Stretching zero-point energy of 2,5-dihydro-1H-silole

Consider the 8 bonds to hydrogen of 2,5-dihydro-1H-silole (SMILES C1=CC[SiH2]C1), leaving out all other motion: 1 and 2 are Si–H (1.494 Å, a = 1.47 Å⁻¹); 3, 4, 5 and 6 are C–H (1.105 Å, a = 1.96 Å⁻¹); 7 and 8 are C–H (1.096 Å, a = 1.93 Å⁻¹). With Δrᵢ a bond's extension and aᵢ its Morse parameter, let xᵢ = aᵢΔrᵢ ∈ ℝ, pᵢ = −i∂/∂xᵢ and yᵢ = 1 − exp(−xᵢ). Wilson's kinetic matrix and B3LYP/def2-SVP force constants, rounded and without couplings under 0.4%, give symmetric matrices g and f. In cm⁻¹, H = p·gp + y·fy, with

p·gp = 37.4(p₁² + p₂²) + 69.7(p₃² + p₄² + p₅² + p₆²) + 67.5(p₇² + p₈²) − 0.8p₁p₂ − 2.9(p₃p₄ + p₅p₆),
y·fy = 32800(y₁² + y₂²) + 33700(y₃² + y₄² + y₅² + y₆²) + 36900(y₇² + y₈²) + 710y₁y₂ + 630(y₃y₄ + y₅y₆).

Bound its lowest eigenvalue E. All claims are about this model, not about experiment.

Bounds, including any figure marked "at least", are rounded outwards (lower ones down, upper ones up); within lower bounds, ε and d·η/2 are rounded up, and the bonds' energies down. The percentages below come from the printed numbers.

Uncoupled, each bond would be a Morse oscillator with energy √(gᵢᵢfᵢᵢ) − gᵢᵢ/4, in all 2·1098.22393 + 4·1515.18389 + 2·1561.33601 = 11379.85544. Since |2gᵢⱼpᵢpⱼ| ≤ ε(gᵢᵢpᵢ² + gⱼⱼpⱼ²) for ε = |gᵢⱼ|/√(gᵢᵢgⱼⱼ), and likewise for f, paying for the cross terms leaves the shares (0.989, 0.989, 0.979, 0.979, 0.979, 0.979, 1, 1) of the gᵢᵢ and (0.989, 0.989, 0.99, 0.99, 0.99, 0.99, 1, 1) of the fᵢᵢ. So E ≥ 2·1086.14 + 4·1491.77 + 2·1561.33 = 11262.02, and with one quantum in bond 1 the next level is at least 13378.82.

Completing a square with any vector field F(x) gives p·gp ≥ div F − F·g⁻¹F. Take F = N(y − η) for a matrix N with diagonal d, so that div F = Σdᵢ(1 − yᵢ), and put η = f⁻¹d/2. What remains is a quadratic form, and

E ≥ tr N − d·η/2 whenever f − Nᵀg⁻¹N ⪰ 0.

For N = diag(1107.4, 1107.4, 1523.6, 1523.6, 1523.6, 1523.6, 1578.2, 1578.2) that matrix has the pivots 6.55, 3.77, 381, 4.87, 381, 4.87, 0.515, 0.515, and E ≥ 11465.6 − 120.49. The choice N = √(gf) makes the matrix vanish. Its trace is half the sum of the harmonic frequencies 2214.9, 2215.2, 3047.3, 3047.3, 3082.4, 3082.4, 3156.4, 3156.4, which before their rounding is at least 11501.1805. It has d = (1107.51, 1107.51, 1532.43, 1532.43, 1532.43, 1532.43, 1578.21, 1578.21) and η = (0.0167, 0.0167, 0.0225, 0.0225, 0.0225, 0.0225, 0.0214, 0.0214), whose unrounded values give d·η/2 ≤ 121.2865.

From above, take the product of exp(−bᵢ(1 − mᵢ)xᵢ + bᵢyᵢ), with b = (29.61, 29.61, 21.99, 21.99, 21.99, 21.99, 23.38, 23.38) and means ⟨y⟩ = m = (0.0167, 0.0167, 0.0225, 0.0225, 0.0225, 0.0225, 0.0214, 0.0214). Its energy is 5629.732 (kinetic) + 5629.798 (variances) + 121.171 (m·fm). Ritz's method multiplies it by polynomials in y. Each distance below is to the best opposite bound, 11379.900087 or 11379.900089, relative to the anharmonic correction 121.2865.

method | bound | distance | time
N diagonal | ≥ 11345.11 | 29% | 30 ms
N on bonds that meet (14 entries) | ≥ 11379.8940 | 0.0050% | 30 ms
N full (64 entries) | ≥ 11379.8940 | 0.0050% | 10 ms
degree 0 (1 function) | ≤ 11380.71 | 0.67% | 50 ms
degree 2 (45 functions) | ≤ 11379.913 | 0.011% | 50 ms
degree 4 (495 functions) | ≤ 11379.900100 | 1.1×10⁻⁵% | 80 ms
degree 6 (3003 functions) | ≤ 11379.900089 | 1.6×10⁻⁶% | 300 ms

Temple's inequality, with the variance 0.0009152 at degree 6 and the next level's bound 13378.82, gives E ≥ 11379.900087. That beats the full N. So 11379.900087 ≤ E ≤ 11379.900089 for 2,5-dihydro-1H-silole, and the uncoupled value is too low by at least 0.044.

Forcing some entries of N to zero, and maximizing its trace again, shows what the 5 kinds of pair with the largest |NᵢⱼNⱼᵢ| are worth; the loss is the fall in the lower bound. Couplings are relative to the geometric mean of the diagonal, and the correlation of the y's is the Ritz state's.

pairs | bonds | in g | in f | correlation | loss
(3,4) (5,6) | C–H, C–H | −0.021 | 0.009 | −0.015 | 34
(1,2) | Si–H, Si–H | −0.011 | 0.011 | −0.011 | <0.3
(1,3) (1,5) (2,4) (2,6) | Si–H, C–H | 0 | 0 | 0.000 | <0.3
(1,4) (1,6) (2,3) (2,5) | Si–H, C–H | 0 | 0 | 0.000 | <0.3
(1,7) (1,8) (2,7) (2,8) | Si–H, C–H | 0 | 0 | 0.000 | <0.3

For other masses, recalculate the full N, and the Ritz value at degree 6 with b and m adapted to the new g. A deuteron on bond 1 makes g₁₁ = 19.34 and 11073.216 ≤ E ≤ 11073.223. A deuteron on bond 3 makes g₃₃ = 37.6 and 10980.777 ≤ E ≤ 10980.784. A deuteron on bond 7 makes g₇₇ = 36.37 and 10967.935 ≤ E ≤ 10967.942. In this model deuterium therefore prefers bond 7 (C–H), by at least 12 cm⁻¹.

Gaps and ratios use the printed bounds unless stated. Intermediate decimals and uncertified values are each rounded from full precision. The final lower bound is from Temple's inequality.